Handy–Bessis bounds for the potential 2/r⁶ + 5/r + 0.25r (three dimensions, ℓ = 0)

A particle in three dimensions has H = ½p² + V(r), with V = 2/r⁶ + 5/r + 0.25r and ħ = m = 1. Its angular momentum is ℓ = 0. Bound the lowest level of this sector, E₀.

Bounds, including derived ones, are rounded outwards (lower ones down, upper ones up). Widths and widening factors come from the printed numbers.

The reduced radial function u obeys −0.5u″ + Uu = Eu, with U = V, and vanishes at the origin faster than any power. The lowest state has no node, so μₜ = ∫rᵗu dr are the moments of a positive measure. For a test function h, (H − E)h = R with
  R = −0.5h″ + (0.25r + 5r⁻¹ + 2r⁻⁶ − E)h.
At E = E₀, ∫Ru dr = 0. Taking h = rᵗ for any integer t gives
  0.25μₜ₊₁ − Eμₜ + 5μₜ₋₁ − 0.5t(t − 1)μₜ₋₂ + 2μₜ₋₆ = 0
With μ₀ = 1, in terms of E, μ₁, μ₋₁, μ₂, μ₋₂, μ₋₃ and μ₋₄,
  μ₋₆ = 0.5E − 0.125μ₁ − 2.5μ₋₁
  μ₋₇ = −0.125 + 0.5Eμ₋₁ − 2.5μ₋₂ + 0.5μ₋₃
  μ₋₅ = −2.5 + 0.5Eμ₁ − 0.125μ₂
  μ₋₈ = −0.125μ₋₁ + 0.5Eμ₋₂ − 2.5μ₋₃ + 1.5μ₋₄

Their Hankel matrix must be positive, also when weighted by r. Where that fails, some h has R > 0, which the integral above forbids at E₀. At E = 2.3,
  h = r⁴ − 300r² + 2300r − 2500 + 1000r⁻¹
  h″ = 12r² − 600 + 2000r⁻³
  R = 0.25r⁵ − 2.3r⁴ − 70r³ + 1259r² − 7415r + 17800 − 14800r⁻¹ + 5002r⁻² − 1000r⁻³ − 600r⁻⁴ + 4600r⁻⁵ − 5000r⁻⁶ + 2000r⁻⁷
R is positive for r > 0, with minimum 12 at r ≈ 4.64. As h > 0 too, the local energy E + R/h exceeds E, and E₀ > 2.3 (Barta).
At E = 2.5,
  h = r⁵ − 33r⁴ + 400r³ − 2130r² + 4750r − 4200 + 800r⁻¹ + 1000r⁻²
  h″ = 20r³ − 396r² + 2400r − 4260 + 1600r⁻³ + 6000r⁻⁴
  R = 0.25r⁶ − 10.75r⁵ + 187.5r⁴ − 1707.5r³ + 8710.5r² − 24775r + 36580 − 22748r⁻¹ + 1434r⁻² + 5000r⁻³ − 7260r⁻⁴ + 9500r⁻⁵ − 8400r⁻⁶ + 1600r⁻⁷ + 2000r⁻⁸
R is positive for r > 0, with minimum 1.9 at r ≈ 3.17. Here h changes sign at r ≈ 2.30 and 8.01. Kept only where h < 0, so that hR < 0, the test function is a trial state of energy below E, so E₀ < 2.5.
The table has the best bounds found as more moments are used, each with an exactly checked h. Diagonalization guides the search for E. The interval's width is relative to the first excitation energy in this sector, E₁ − E₀ ≈ 0.319.

moments | matrix size | E₀ | width | seconds
r⁻⁵ to r³ | 5 | ≥ 2.23 | — | 0.03
r⁻⁶ to r⁴ | 6 | ≥ 2.28 | — | 0.04
r⁻⁷ to r⁵ | 7 | ≥ 2.34 | — | 0.05
r⁻⁸ to r⁶ | 8 | [2.34, 2.47] | 0.41 | 0.06
r⁻⁹ to r⁷ | 9 | [2.381, 2.450] | 0.22 | 0.07
r⁻¹¹ to r⁹ | 11 | [2.393, 2.4109] | 0.056 | 0.1
r⁻¹³ to r¹¹ | 13 | [2.4046, 2.4075] | 0.0091 | 0.2
r⁻¹⁵ to r¹³ | 15 | [2.40576, 2.4065] | 0.0023 | 0.2
r⁻¹⁷ to r¹⁵ | 17 | [2.40585, 2.405949] | 3.1×10⁻⁴ | 0.3
r⁻²¹ to r¹⁹ | 21 | [2.4059097, 2.4059125] | 8.8×10⁻⁶ | 0.6

With moments from r⁻¹¹ to r⁹: leaving out the matrix weighted by r widens the interval to [2.390, 2.50], by a factor of 6.1.

E₀ is concave in the coefficient of r⁻⁶ in V, with slope ⟨r⁻⁶⟩. The same method gives E₀ ≥ 2.4056393 at 1.4 and E₀ ≥ 2.4061704 at 2.6. The chords to E₀ ≤ 2.4059125 at 2 put ⟨r⁻⁶⟩ in [0.000429, 0.000456], and diagonalization gives 0.000442.

Let E* be the lowest level for ℓ = 1. With test functions h,
  R = −0.5h″ + (0.25r + 5r⁻¹ + r⁻² + 2r⁻⁶ − E)h
  0.25μₜ₊₁ − Eμₜ + 5μₜ₋₁ − 0.5(t + 1)(t − 2)μₜ₋₂ + 2μₜ₋₆ = 0
  μ₋₆ = 0.5E − 0.125μ₁ − 2.5μ₋₁ − 0.5μ₋₂
  μ₋₇ = −0.125 + 0.5Eμ₋₁ − 2.5μ₋₂
  μ₋₅ = −2.5 + 0.5Eμ₁ − 0.5μ₋₁ − 0.125μ₂
At E = 2.36,
  h = r⁴ − 10r³ − 100r² + 1240r − 2100 + 1200r⁻¹
  h″ = 12r² − 60r − 200 + 2400r⁻³
  R = 0.25r⁵ − 4.86r⁴ + 3.6r³ + 491r² − 3931.4r + 11456 − 12092r⁻¹ + 3902r⁻² − 20r⁻³ − 200r⁻⁴ + 2480r⁻⁵ − 4200r⁻⁶ + 2400r⁻⁷
R is positive for r > 0, with minimum 3.5 at r ≈ 4.81. Also h > 0, so E* > 2.36.
At E = 2.54,
  h = r⁵ − 34r⁴ + 430r³ − 2450r² + 6200r − 6950 + 2700r⁻¹ + 1000r⁻²
  h″ = 20r³ − 408r² + 2580r − 4900 + 5400r⁻³ + 6000r⁻⁴
  R = 0.25r⁶ − 11.04r⁵ + 198.86r⁴ − 1883.7r³ + 10093r² − 30595.5r + 49328 − 35156r⁻¹ + 3942r⁻² + 5860r⁻³ − 6900r⁻⁴ + 12400r⁻⁵ − 13900r⁻⁶ + 5400r⁻⁷ + 2000r⁻⁸
R is positive for r > 0, with minimum 2.5 at r ≈ 3.28. Here h changes sign at r ≈ 2.43 and 8.40, so E* < 2.54.
Moments from r⁻²¹ to r¹⁹ put E* in [2.4532481, 2.4532517], and E* − E₀ in [0.0473356, 0.0473420].